Freezing one spin at a time: a lower bound for a C₁₂H₁₂ dication with one octagon in the Hubbard model

The neutral parent is C₁₂H₁₂, with the SMILES [CH2]C([CH2])=C1C=CC=CC(=C)C=C1. Its 12 carbons, numbered in that order, have one π orbital each, and the 12 bonds are 1–2–3, 4–5–…–10, 11–12, 2–4, 4–12 and 9–11. The Hamiltonian is H = −t Σ hᵢⱼ + U Σ nᵢ↑nᵢ↓, where hᵢⱼ = Σσ (c†ᵢσ cⱼσ + h.c.) hops along a bond. Here t = 1 and U = 2, so energies are in units of t.

We bound E₀, the lowest energy of this finite lattice model with 10 π electrons, from below using only 12×12 matrices.

Bounds are rounded outwards (lower ones down, upper ones up), unless marked “about”. Gaps and percentages come from the printed numbers.

The Hückel levels are ±2.204, ±1.852, ±1.483, ±1.152, ±0.430 and 0 (twice), so 10 free electrons close a shell below a gap of 0.430. Minimizing the one-body part and the interaction separately gives about −14.24. From above, the best determinant found, which breaks spin symmetry with |n↑ − n↓| up to 0.68, gives −10.105 and a Lanczos vector of spin 0 over 627,264 determinants gives E₀ ≤ −10.682, a correlation energy of 0.577.

Every multiplet has a state with five electrons of each spin. Write H = H↑ + H↓, where H↑ has the up spins' one-body terms and half of the interaction. The down electrons don't move in H↑ (a Falicov–Kimball model), so its minimum is found by freezing them on five atoms, raising those by 1, and filling the lowest five levels. H↓ has the same minimum. There are 792 patterns, in 582 symmetry classes, and all were bounded in interval arithmetic in 0.05 s. These are the lowest eight and the highest two. A bond is cut if just one of its ends holds a frozen electron.

frozen on | equivalent patterns | bonds cut | moving electrons there | energy ≥
{1, 3, 8, 10, 11} | 1 | 7 | 0.92 | −5.8527
{1, 3, 6, 8, 10} | 1 | 7 | 0.95 | −5.8348
{1, 3, 6, 10, 11} | 1 | 7 | 0.95 | −5.8286
{1, 3, 4, 10, 11} | 1 | 8 | 0.97 | −5.8257
{1, 3, 4, 8, 10} | 1 | 8 | 0.96 | −5.8256
{1, 3, 6, 8, 11} | 1 | 8 | 1.03 | −5.8147
{1, 3, 4, 6, 10} | 1 | 8 | 0.98 | −5.8111
{1, 3, 4, 8, 11} | 1 | 9 | 1.05 | −5.8075
{7, 8, 9, 11, 12} | 1 | 3 | not unique | −5.1464
{2, 4, 9, 11, 12} | 1 | 5 | 1.69 | −5.1382

With {1, 3, 8, 10, 11} frozen, the filled levels are −2.071, −1.517, −1.309, −0.793 and −0.163, and the next is 0.504. Before rounding, the filled levels add up to the table's first energy, so E₀ ≥ 2×(−5.8527) = −11.7054. That closes 71% of the distance from −14.24 to the upper bound and leaves 177% of the correlation energy.

Nothing yet makes the frozen and the moving electrons share one density, as the two spins do at Sᶻ = 0 in any multiplet. Adding Σ wᵢ(nᵢ↑ − nᵢ↓) to H↑ and subtracting it from H↓ leaves H unchanged, and keeps the halves mirror images. A moving electron now pays wᵢ and a frozen one −wᵢ. The table gives mean densities per spin and atom for the pattern above, each rounded on its own, and tuned values of w, with w₁ = 0.

equivalent atoms | frozen | moving | trial state | w
1, 3 | 1 | 0.14 | 0.28 | 0
2 | 0 | 0.63 | 0.42 | 0.19
4 | 0 | 0.42 | 0.40 | 0.1
5 | 0 | 0.62 | 0.46 | 0.11
6 | 0 | 0.43 | 0.40 | 0.08
7 | 0 | 0.65 | 0.47 | 0.12
8 | 1 | 0.22 | 0.41 | 0.08
9 | 0 | 0.66 | 0.49 | 0.16
10 | 1 | 0.19 | 0.49 | 0.07
11 | 1 | 0.23 | 0.41 | 0.08
12 | 0 | 0.67 | 0.47 | 0.12

lowest patterns now | bonds cut | filled levels' sum ≥ | Σw over the pattern | energy ≥
{5, 7, 8, 10, 11} | 7 | −5.0659 | 0.46 | −5.5259
{5, 8, 10, 11, 12} | 7 | −5.0629 | 0.46 | −5.5229
{2, 5, 8, 10, 12} | 10 | −4.9518 | 0.57 | −5.5218
{2, 5, 7, 8, 10} | 8 | −4.9517 | 0.57 | −5.5217
{1, 2, 8, 10, 11} | 7 | −5.1006 | 0.42 | −5.5206
{1, 3, 4, 6, 9} | 10 | −5.1801 | 0.34 | −5.5201

So E₀ ≥ 2×(−5.5259) = −11.0518, and the gap shrinks by 64%, to 64% of the correlation energy. For other U and electron numbers N the same steps give:

U | N | a lowest pattern at w = 0 | bonds cut | E₀ ≥ | with tuned w | E₀ ≤ (determinant)
−4 | 10 | {2, 5, 7, 9, 12} | 12 | −27.856 | −27.346 | −25.539
0.5 | 10 | {1, 3, 6, 8, 11} | 8 | −13.478 | −13.233 | −13.145
4 | 10 | {1, 3, 8, 10, 11} | 7 | −10.272 | −9.347 | −7.192
8 | 10 | {1, 3, 8, 10, 11} | 7 | −8.765 | −7.840 | −5.001
16 | 10 | {1, 3, 6, 7, 10} | 5 | −7.616 | −7.081 | −4.235
2 | 8 | {1, 3, 5, 10} | 5 | −12.000 | −11.247 | −10.561
2 | 12 | {2, 4, 6, 8, 10, 11} | 11 | −10.200 | −10.200 | −8.922